A band-filling lower bound for the Hubbard model on the simple cubic lattice at n = 7/8

Spin-½ electrons move on an infinite three-dimensional lattice. The bond vectors, in the lattice basis, are (1,0,0), (0,1,0), (0,0,1). Each site has six bonds.

  H = −Σ_bonds t T_ij + Σ_sites U d_i,

with T_ij = Σ_σ (c†_iσ c_jσ + h.c.), n_i = n_i↑ + n_i↓ and d_i = n_i↑ n_i↓. Here t = 1 and U = 8. There are n = 7/8 electrons per site, and e is the ground-state energy per site. How well does Pauli's principle for the Hubbard operators bound e?

Bounds are rounded outwards (lower ones down, upper ones up). Gaps and percentages come from the printed numbers.

All sites are equivalent, so a ground state averaged over lattice symmetries and spin rotations has ⟨n_iσ⟩ = 7/16. Split c_σ into ξ_σ = c_σ(1 − n_−σ) and η_σ = c_σ n_−σ. Their mean anticommutators are 9/16 and 7/16, with no cross term. On a site Σ_σ η†η = 2d and ξ†η = 0, so for any μ and λ, H − μN is a quadratic form in (ξ, η). Each level ε of the hopping matrix gives it the block [[ε − μ, ε − λ], [ε − λ, ε − μ + 4]]. Since 0 ≤ A†A ≤ {A, A†} for any sum A of these operators, the matching block of occupations lies between 0 and diag(9/16, 7/16). Its least energy f is the sum of the negative eigenvalues of that diagonal matrix times the form's block. They solve E² − τE + D = 0, with τ the product's trace and D its determinant. With both spins,
  e ≥ 0.875μ + 2 avg f(ε),
where avg is the mean over the levels.

The band is ε = −2 cos k₁ − 2 cos k₂ − 2 cos k₃. Let w sum the products of t over the walks of j steps from the origin to each site. By j:
    1: 1 on (−1,0,0), (0,−1,0), (0,0,−1), (0,0,1), (0,1,0), (1,0,0). Σw² = 6.
    2: 6 on (0,0,0); 2 on (−1,−1,0), (−1,0,−1), (−1,0,1), (−1,1,0), (0,−1,−1), (0,−1,1), (0,1,−1), (0,1,1), (1,−1,0), (1,0,−1), (1,0,1), (1,1,0); 1 on (−2,0,0), (0,−2,0), (0,0,−2), (0,0,2), (0,2,0), (2,0,0). Σw² = 90.
    3: 15 on 6 sites; 6 on 8 sites; 3 on 24 sites; 1 on 6 sites. Σw² = 1860.
    4: 90 on (0,0,0); 48 on 12 sites; 28 on 6 sites; 12 on 24 sites; 6 on 12 sites; 4 on 24 sites; 1 on 6 sites. Σw² = 44730.
    5: 310 on 6 sites; 180 on 8 sites; 110 on 24 sites; 45 on 6 sites; 30 on 24 sites; 20 on 24 sites; 10 on 24 sites; 5 on 24 sites; 1 on 6 sites. Σw² = 1172556.
    6: 1860 on (0,0,0); 1200 on 12 sites; 795 on 6 sites; 480 on 24 sites; 300 on 12 sites; 210 on 24 sites; 90 on 8 sites; 66 on 6 sites; 60 on 48 sites; 30 on 24 sites; 20 on 12 sites; 15 on 24 sites; 6 on 24 sites; 1 on 6 sites. Σw² = 32496156.
The moment M_j = avg ε^j is (−1)^j w at the start, and M_2j = Σw². So M_2 = 6, M_4 = 90, M_6 = 1860 and M_8 = 44730, and odd ones vanish.

A site's |t| add up to 6, so x = ε/6 lies in [−1, 1], and any polynomial p(x) ≤ f there gives a bound. It suffices that p ≤ 0, p ≤ τ and p² − τp + D ≥ 0, which exact root isolation confirms. The mean of x^j is M_j/6^j, shown rounded where it is long.
  μ = 0.8, λ = −0.6: τ = ε + 0.95, D = (189/640)ε − 4599/6400, p = −2.914x² + 2.651x − 0.603, and 0.7 + 2(−0.603 − 2.914 × 1/6) gives e ≥ −1.4774.
  μ = 0.7, λ = −0.6: τ = ε + 1.05, D = (441/1280)ε − 16821/25600, p = 1.53x⁴ + 0.165x³ − 3.786x² + 2.56x − 0.47, and 0.6125 + 2(−0.47 − 3.786 × 1/6 + 1.53 × 5/72) gives e ≥ −1.3770.
  μ = 0.7, λ = −0.6: τ = ε + 1.05, D = (441/1280)ε − 16821/25600, p = −1.582x⁶ − 0.193x⁵ + 3.35x⁴ + 0.363x³ − 4.14x² + 2.527x − 0.454, and 0.6125 + 2(−0.454 − 4.14 × 1/6 + 3.35 × 5/72 − 1.582 × 0.039866) gives e ≥ −1.3364.
For the last, with each entry rounded from its exact value:
ε | τ | D | roots | f | p
−6 | −4.950 | −2.724 | −5.450, 0.500 | −5.450 | −5.523
−4.5 | −3.450 | −2.207 | −4.002, 0.552 | −4.002 | −4.007
−3 | −1.950 | −1.691 | −2.600, 0.650 | −2.600 | −2.607
−1.5 | −0.450 | −1.174 | −1.332, 0.882 | −1.332 | −1.337
0 | 1.050 | −0.657 | −0.441, 1.491 | −0.441 | −0.454
1.5 | 2.550 | −0.140 | −0.054, 2.604 | −0.054 | −0.063
3 | 4.050 | 0.377 | 0.095, 3.955 | 0 | −0.002
4.5 | 5.550 | 0.893 | 0.166, 5.384 | 0 | −0.002
6 | 7.050 | 1.410 | 0.206, 6.844 | 0 | −0.129

Upper bounds come from trial states. Uncorrelated sites, filled at random so as to minimize just the on-site terms, have energy 0. A Hartree–Fock state in a tripled cell (local spins up to 0.37, hardly any net spin) gives e ≤ −0.7862. Separate rods holding 2/3 of the bonds, in matrix-product states of bond dimension 50, give e ≤ −0.7037. A gap is the distance from a lower bound to −0.7862, relative to the energy 0.7862 gained over the uncorrelated sites.

Higher degrees use longer walks:
highest degree allowed | μ | λ | lower bound | gap | seconds
2 | 0.8 | −0.6 | −1.4774 | 88% | 0.2
4 | 0.7 | −0.6 | −1.3770 | 75% | 0.1
6 | 0.7 | −0.6 | −1.3364 | 70% | 0.2
8 | 0.67 | −0.61 | −1.3307 | 69% | 0.2
12 | 0.75 | −0.68 | −1.3243 | 68% | 0.3
16 | 0.71 | −0.67 | −1.3215 | 68% | 0.5
24 | 0.7 | −0.66 | −1.3203 | 68% | 0.7

Bounding the two parts of H separately gives −1.9984 for the free band (at degree 24) and 0 for the on-site term, a gap of 154%. The table's last row closes 56% of that. With λ = μ, so that no multiple of ξ†η = 0 is added to H − μ Σ c†c, degree 24 gives −1.6131 in place of −1.3203.

Anderson's bound instead spreads one cell of H − μN over equivalent terms of an operator h on the sites 001 010 011 012 021 111, numbered from 1, and takes its lowest level over all particle numbers. Sites are named by position, so 100 is the site at (1,0,0). The best weights, at μ = 2.27, round to
  h = −3(T_13 + T_23 + T_34 + T_35 + T_36)/5 + 1.02(d_1 + d_2 + d_4 + d_5 + d_6)/5 + 6.98 d_3 − 0.14(n_1 + n_2 + n_4 + n_5 + n_6)/5 − 2.13 n_3.
With 0, 1, 2, … electrons the lowest levels are about 0.00, −2.78, −3.697, −3.705, −3.714, −3.721, −3.722, −3.56, −3.41, −3.24, −3.08, −1.75, 3.46. The proved minimum gives e ≥ −3.7216 + 2.27 × 0.875 ≥ −1.7354. A separate certificate, not shown, has less rounded coefficients, and its own minimum over all particle numbers gives −1.7348.
Below, U varies, and new upper bounds are from mean-field states.
U | separate parts | degree 24 | cluster | upper bound
2 | −1.9984 | −1.7027 | −2.3236 | −1.5922
4 | −1.9984 | −1.5249 | −2.0674 | −1.2142
8 | −1.9984 | −1.3203 | −1.7348 | −0.7862
16 | −1.9984 | −1.1343 | −1.3771 | −0.5358
32 | −1.9984 | −1.0012 | −1.1192 | −0.5016
The cluster never beats the degree-24 bound here.

Result: −1.3203 ≤ e ≤ −0.7862, a gap of 68%. The lower bound comes from band filling at degree 24, by a separate certificate that is not shown.